Stacking of close-packed layers, with J₁, J₂, J₃, J₄ and K

An infinite stack of close-packed layers has each layer in position A, B or C, unlike the one below. Let σᵢ = +1 if the step to layer i is A→B, B→C or C→A, and −1 otherwise. The energy is the sum over i of w = −J₁σᵢ₋₁σᵢ − J₂σᵢ₋₂σᵢ − J₃σᵢ₋₃σᵢ − J₄σᵢ₋₄σᵢ − Kσᵢ₋₅σᵢ₋₄σᵢ₋₁σᵢ. Bound the least energy per layer, E₀, over all sequences, for (J₁, J₂, J₃, J₄, K) = (2, 1, −2, −3, 1), (2, −1, 1, −2, −1) and (1, 2, 1, −2, −1).

Call a layer h if its two neighbours have the same position, and c otherwise. Then σ changes sign exactly at the h layers, so the letters fix every term. A sequence is a walk v → v′ on 16 states, the last four symbols, and w(x) is the cost of appending x. For any function u, u(v′) − u(v) telescopes, so E₀ ≥ min [w + u(v′) − u(v)] over all steps. Any cycle's mean cost is an upper bound, and the best u reaches the minimum mean cycle.

For (2, 1, −2, −3, 1), no step is cheaper than appending c to cchc, so E₀ ≥ −2 − 1 − 2 − 3 − 1 = −9.

v | w(c) | w(h)
cccc | 1 | −1
ccch | −7 | 7
cchc | −9 | 9
cchh | 3 | −3
chcc | −5 | 5
chch | −1 | 1
chhc | −3 | 3
chhh | −3 | 3
hccc | 3 | −3
hcch | −5 | 5
hchc | −7 | 7
hchh | 5 | −5
hhcc | −3 | 3
hhch | 1 | −1
hhhc | −1 | 1
hhhh | −1 | 1

Write the state as abde, with c = +1 and h = −1. A linear program finds the best polynomial u of each degree.
Degree 1, 4 coefficients: u = (e − 2a − 3b)/2 gives E₀ ≥ −6. Then no excess Δ = w + u(v′) − u(v) + 6 is negative:

v | u | Δ(c) | Δ(h)
cccc | −2 | 7 | 4
ccch | −3 | 0 | 13
cchc | −2 | 0 | 17
cchh | −3 | 13 | 6
chcc | 1 | 0 | 9
chch | 0 | 5 | 6
chhc | 1 | 5 | 10
chhh | 0 | 6 | 11
hccc | 0 | 7 | 0
hcch | −1 | 0 | 9
hchc | 0 | 0 | 13
hchh | −1 | 13 | 2
hhcc | 3 | 0 | 5
hhch | 2 | 5 | 2
hhhc | 3 | 5 | 6
hhhh | 2 | 6 | 7

Δ vanishes along ccch → cchc → chcc → hccc → ccch, which repeats (ccch), the polytype 8H with layers ABCABACB, so E₀ = (J₃ + 2J₄ − J₁ − 2K)/2 = −6. No other cycle ties. A cheapest fault, …(ccch) cchccch (ccch)…, pays 9 on chcc → hcch. Now vary J₃ alone. As E₀ is concave, certificates at the crossings and limits (not shown) prove the whole table.

a ground state | E₀ | range
(cch) = 6H | J₃ − 1 | J₃ ≤ −8
(ccch) = 8H | (J₃ − 10)/2 | −8 ≤ J₃ ≤ 2
(chhh) = 8H | (−6 − J₃)/2 | 2 ≤ J₃ ≤ 4
(c) = 3C | −1 − J₃ | J₃ ≥ 4

For (2, −1, 1, −2, −1), no step is cheaper than appending c to hhhh, so E₀ ≥ −2 − 1 − 1 − 2 − 1 = −7.

v | w(c) | w(h)
cccc | 1 | −1
ccch | −3 | 3
cchc | −1 | 1
cchh | −1 | 1
chcc | −3 | 3
chch | 1 | −1
chhc | 3 | −3
chhh | −5 | 5
hccc | −1 | 1
hcch | −5 | 5
hchc | −3 | 3
hchh | −3 | 3
hhcc | −5 | 5
hhch | −1 | 1
hhhc | 1 | −1
hhhh | −7 | 7

Karp's algorithm finds the cycle (cccch) = 10H, which gives E₀ ≤ −9/5. Gaps are relative to the full range of the energy per layer, from the minimum to the maximum mean cycle, 44/5.
Degree 1, 4 coefficients: u = (b + 2d + 3e)/2 gives E₀ ≥ −4, a gap of 25%.
Degree 2, 10 coefficients: u = (a + 3b + 3d + 3e + ab − ad − ae)/2 gives E₀ ≥ −3, a gap of 14%.
Degree 3, 14 coefficients: nothing is gained, and the gap stays at 14%.
Degree 4, 15 coefficients: u = (a + 7b + 11d + 15e + 2ad + 2ae − 2bd − 10de + 6bde − 9abde)/10 gives E₀ ≥ −9/5. Then no excess Δ = w + u(v′) − u(v) + 9/5 is negative:

v | u | Δ(c) | Δ(h)
cccc | 23/10 | 14/5 | 0
ccch | 3/2 | 0 | 0
cchc | 27/10 | 0 | 0
cchh | −33/10 | 22/5 | 8/5
chcc | 19/10 | 0 | 12/5
chch | −1/10 | 18/5 | 0
chhc | 3/10 | 18/5 | 0
chhh | −9/2 | 16/5 | 28/5
hccc | 31/10 | 0 | 6/5
hcch | −1/2 | 0 | 4
hchc | 7/10 | 0 | 4
hchh | −9/10 | 0 | 6/5
hhcc | −9/10 | 4/5 | 36/5
hhch | 3/2 | 0 | 2/5
hhhc | 19/10 | 0 | 2/5
hhhh | −57/10 | 12/5 | 44/5

Δ vanishes along ccch → cchc → chcc → hccc → cccc → ccch, which repeats (cccch), the polytype 10H with layers ABCABCBACB, so E₀ = (J₃ + 3J₄ − 3J₁ − J₂ − K)/5 = −9/5. Other cycles, such as (cccchchhch) = 30R, have no excess either. In all, 11 steps on 10 states lie on such cycles. The largest eigenvalue of their adjacency matrix is the root 1.1010 of x¹⁰ − x⁵ − 1, whose logarithm, 0.096, is the residual entropy per layer. Now vary J₄ alone.

a ground state | E₀ | range
(ccch) = 8H | (1 + 2J₄)/2 | J₄ ≤ −11/4
(cccch) = 10H | (3J₄ − 3)/5 | −11/4 ≤ J₄ ≤ −2
(cccchchhch) = 30R | (J₄ − 7)/5 | −2 ≤ J₄ ≤ −1/2
(cchchhch) = 8H | −3/2 | −1/2 ≤ J₄ ≤ 1/2
(c) = 3C | −1 − J₄ | J₄ ≥ 1/2

For (1, 2, 1, −2, −1), no step is cheaper than appending c to hhcc, so E₀ ≥ −1 − 2 − 1 − 2 − 1 = −7.

v | w(c) | w(h)
cccc | −1 | 1
ccch | 1 | −1
cchc | −3 | 3
cchh | 3 | −3
chcc | −5 | 5
chch | 5 | −5
chhc | 1 | −1
chhh | −1 | 1
hccc | −3 | 3
hcch | −1 | 1
hchc | −5 | 5
hchh | 1 | −1
hhcc | −7 | 7
hhch | 3 | −3
hhhc | −1 | 1
hhhh | −3 | 3

Karp's algorithm finds the cycle (cccchhh) = 14H, which gives E₀ ≤ −15/7. Gaps are relative to the full range, 50/7.
Degree 1, 4 coefficients: u = a + b gives E₀ ≥ −5, a gap of 40%.
Degree 2, 10 coefficients: u = b + d + e + bd + de gives E₀ ≥ −3, a gap of 12%.
Degree 3, 14 coefficients: nothing is gained, and the gap stays at 12%.
Degree 4, 15 coefficients: u = (2a + 21b + 13d + 8e + 11ab + 24bd + 29de + 13ade − 17abde)/21 gives E₀ ≥ −15/7. Then no excess Δ = w + u(v′) − u(v) + 15/7 is negative:

v | u | Δ(c) | Δ(h)
cccc | 104/21 | 8/7 | 0
ccch | 38/21 | 8/21 | 0
cchc | −20/21 | 4/3 | 20/21
cchh | 2/3 | 8/7 | 0
chcc | 26/21 | 0 | 128/21
chch | −36/7 | 68/7 | 44/21
chhc | −10/3 | 40/7 | 64/21
chhh | 32/21 | 0 | 8/7
hccc | 86/21 | 0 | 20/7
hcch | 4/21 | 0 | 76/21
hchc | −18/7 | 20/21 | 32/7
hchh | −4/21 | 0 | 20/7
hhcc | −16/21 | 0 | 212/21
hhch | −10/7 | 4 | 8/21
hhhc | 8/21 | 0 | 4/3
hhhh | −10/21 | 0 | 36/7

Δ vanishes along chhh → hhhc → hhcc → hccc → cccc → ccch → cchh → chhh, which repeats (cccchhh), the polytype 14H with layers ABCABCBCBACBAB, so E₀ = (J₄ + 5K − J₁ − 3J₂ − J₃)/7 = −15/7. No other cycle ties. A cheapest fault, …(cccchhh) ccccchhh (cccchhh)…, pays 8/7 on cccc → cccc. Now vary J₂ alone.

a ground state | E₀ | range
(ch) = 4H | 3 + J₂ | J₂ ≤ −9
(chchh) = 10H | (3J₂ − 3)/5 | −9 ≤ J₂ ≤ −4
(chh) = 9R | (J₂ − 5)/3 | −4 ≤ J₂ ≤ 1/2
(cccchhh) = 14H | (−9 − 3J₂)/7 | 1/2 ≤ J₂ ≤ 4
(c) = 3C | 1 − J₂ | J₂ ≥ 4